A sum of squares for a Heisenberg magnet on an infinite chain of corner-sharing tetrahedra

Site i has spin sᵢ and spin vector Sᵢ (ħ = 1). H is the sum of h over all shifts of the site numbers by multiples of 3. Enclose the ground-state energy per cell, e₀, for
  (a) h = 4S₁·S₂ + 4S₁·S₃ + S₁·S₄ + 4S₂·S₃ + 4S₂·S₄ + 4S₃·S₄, with all spins 1/2
  (b) h = 4S₁·S₂ + 4S₁·S₃ + 3S₁·S₄ + 3S₂·S₃ + 3S₂·S₄ + 3S₃·S₄, with all spins 1/2

Bounds are rounded outwards (lower ones down, upper ones up). Percentages come from the rounded numbers as printed.

(a) The aim is to write the energy as a constant plus squares A†A, whose means cannot be negative. Write [i j] for 4Sᵢ·Sⱼ. For spins ½, [i j]² = 3 − 2[i j] and [i j][j k] + [j k][i j] = 2[i k]. H is unchanged by shifts. Average the ground state over them, and write ≃ between operators that then have equal means. Let K = 4h = 4[1 2] + 4[1 3] + [1 4] + 4[2 3] + 4[2 4] + 4[3 4], and take
  A₁ = 3 + [2 3] + [2 4] + [3 4]
    A₁² = 18 + 6[2 3] + 6[2 4] + 6[3 4]
  A₂ = 14 + [1 4] + 3[2 4] + 3[3 4] + 3[4 5] + 3[4 6]
    A₂² = 307 + 26[1 4] + 66[2 4] + 66[3 4] + 66[4 5] + 66[4 6] + 6[1 2] + 6[1 3] + 6[1 5] + 6[1 6] + 18[2 3] + 18[2 5] + 18[2 6] + 18[3 5] + 18[3 6] + 18[5 6] ≃ 307 + 26[1 4] + 66[2 4] + 66[3 4] + 72[1 2] + 72[1 3] + 6[1 5] + 6[1 6] + 36[2 3] + 18[2 5] + 18[2 6] + 18[3 5] + 18[3 6]
  A₃ = 5 + [1 2] + 2[1 3] + 3[2 3] − [2 6] − [3 6]
    A₃² = 73 + 20[1 2] + 18[1 3] + 18[2 3] − 18[2 6] − 18[3 6] − 6[1 6] − 2[1 2][3 6] − 4[1 3][2 6]
  A₄ = [1 5] + 3[2 5] + 3[3 5] + [4 5]
    A₄² = 60 − 2[1 5] + 6[1 2] + 6[1 3] + 2[1 4] − 18[2 5] + 18[2 3] + 6[2 4] − 18[3 5] + 6[3 4] − 2[4 5] ≃ 60 − 2[1 5] + 4[1 2] + 6[1 3] + 2[1 4] − 18[2 5] + 18[2 3] + 6[2 4] − 18[3 5] + 6[3 4]
Let W = 4A₁² + A₂² + A₃² + A₄², and compare it with the energy term by term:
operator | coefficient in W | in 24K
[1 2] | 72 + 20 + 4 = 96 | 96
[1 3] | 72 + 18 + 6 = 96 | 96
[1 4] | 26 + 2 = 28 | 24
[2 3] | 4·6 + 36 + 18 + 18 = 96 | 96
[2 4] | 4·6 + 66 + 6 = 96 | 96
[3 4] | 4·6 + 66 + 6 = 96 | 96
[1 5] | 6 − 2 = 4 | 0
[1 6] | 6 − 6 = 0 | 0
[2 5] | 18 − 18 = 0 | 0
[2 6] | 18 − 18 = 0 | 0
[3 5] | 18 − 18 = 0 | 0
[3 6] | 18 − 18 = 0 | 0
[1 2][3 6] | −2 | 0
[1 3][2 6] | −4 | 0
1 | 4·18 + 307 + 73 + 60 = 512 | 0
So 24K ≃ W − 512 − 4[1 4] − 4[1 5] + 2[1 2][3 6] + 4[1 3][2 6]. As ⟨W⟩ ≥ 0 and each bracket is −3 or 1, 4e₀ ≥ (−512 − 4 − 4 − 6 − 12)/24 = −269/12 ≥ −22.4167.

For an upper bound, take the state, repeated every six sites, with
  S₂ + S₃ (spin 1) and S₁ + S₄ (spin 1) coupled to spin 0, with scalar product −2
  the singlet S₅·S₆ = −3/4
In a group of sites at its largest spin p, Sᵢ acts as sᵢ/p times the group's spin, and an inner bond gives sᵢsⱼ. A bond between separate factors of the state gives ⟨Sᵢᶻ⟩⟨Sⱼᶻ⟩. Two cells give e₀ ≤ [4·(−1/2) + 4·(−1/2) + 1/4 + 4·(1/4) + 4·(−1/2) + 4·(−1/2) + 4·(−3/4)]/2 = −39/8 = −4.875.

Hence −5.6042 ≤ e₀ ≤ −4.875, a gap of 15% of the trial energy's depth below the spectrum's mean (at 0). A ring of 12 sites gives −4.888 (uncertified).

(b) Average as before. Let K = 4h = 4[1 2] + 4[1 3] + 3[1 4] + 3[2 3] + 3[2 4] + 3[3 4], and take
  A₁ = 3 + [1 2] + [1 3] + [2 3]
    A₁² = 18 + 6[1 2] + 6[1 3] + 6[2 3]
  A₂ = 2[1 5] + 2[2 5] + 2[3 5] + [4 5]
    A₂² = 39 − 8[1 5] + 8[1 2] + 8[1 3] + 4[1 4] − 8[2 5] + 8[2 3] + 4[2 4] − 8[3 5] + 4[3 4] − 2[4 5] ≃ 39 − 8[1 5] + 6[1 2] + 8[1 3] + 4[1 4] − 8[2 5] + 8[2 3] + 4[2 4] − 8[3 5] + 4[3 4]
  A₃ = 2[1 6] + 2[2 6] + 2[3 6] + [4 6]
    A₃² = 39 − 8[1 6] + 8[1 2] + 8[1 3] + 4[1 4] − 8[2 6] + 8[2 3] + 4[2 4] − 8[3 6] + 4[3 4] − 2[4 6] ≃ 39 − 8[1 6] + 8[1 2] + 6[1 3] + 4[1 4] − 8[2 6] + 8[2 3] + 4[2 4] − 8[3 6] + 4[3 4]
  A₄ = 6 + 2[1 4] + 2[2 4] + 2[3 4] + [4 5] + [4 6]
    A₄² = 78 + 16[1 4] + 16[2 4] + 16[3 4] + 10[4 5] + 10[4 6] + 8[1 2] + 8[1 3] + 4[1 5] + 4[1 6] + 8[2 3] + 4[2 5] + 4[2 6] + 4[3 5] + 4[3 6] + 2[5 6] ≃ 78 + 16[1 4] + 16[2 4] + 16[3 4] + 18[1 2] + 18[1 3] + 4[1 5] + 4[1 6] + 10[2 3] + 4[2 5] + 4[2 6] + 4[3 5] + 4[3 6]
Let W = 5A₁² + 9A₂² + 9A₃² + 18A₄²:
operator | in W | in 120K
[1 2] | 5·6 + 9·6 + 9·8 + 18·18 = 480 | 480
[1 3] | 5·6 + 9·8 + 9·6 + 18·18 = 480 | 480
[1 4] | 9·4 + 9·4 + 18·16 = 360 | 360
[2 3] | 5·6 + 9·8 + 9·8 + 18·10 = 354 | 360
[2 4] | 9·4 + 9·4 + 18·16 = 360 | 360
[3 4] | 9·4 + 9·4 + 18·16 = 360 | 360
[1 5] | 9·(−8) + 18·4 = 0 | 0
[2 5] | 9·(−8) + 18·4 = 0 | 0
[3 5] | 9·(−8) + 18·4 = 0 | 0
[1 6] | 9·(−8) + 18·4 = 0 | 0
[2 6] | 9·(−8) + 18·4 = 0 | 0
[3 6] | 9·(−8) + 18·4 = 0 | 0
1 | 5·18 + 9·39 + 9·39 + 18·78 = 2196 | 0
So 120K ≃ W − 2196 + 6[2 3]. Thus 4e₀ ≥ (−2196 − 18)/120 = −18.45.

For an upper bound, take the state, repeated every six sites, with
  S₁ + S₄ (spin 1) and S₂ + S₃ (spin 1) coupled to spin 0, with scalar product −2
  the singlet S₅·S₆ = −3/4
Two cells give e₀ ≤ [4·(−1/2) + 4·(−1/2) + 3·(1/4) + 3·(1/4) + 3·(−1/2) + 3·(−1/2) + 3·(−3/4)]/2 = −31/8 = −3.875.

Hence −4.6125 ≤ e₀ ≤ −3.875, a gap of 19% of the trial energy's depth below the spectrum's mean (at 0). A ring of 12 sites gives −4.035.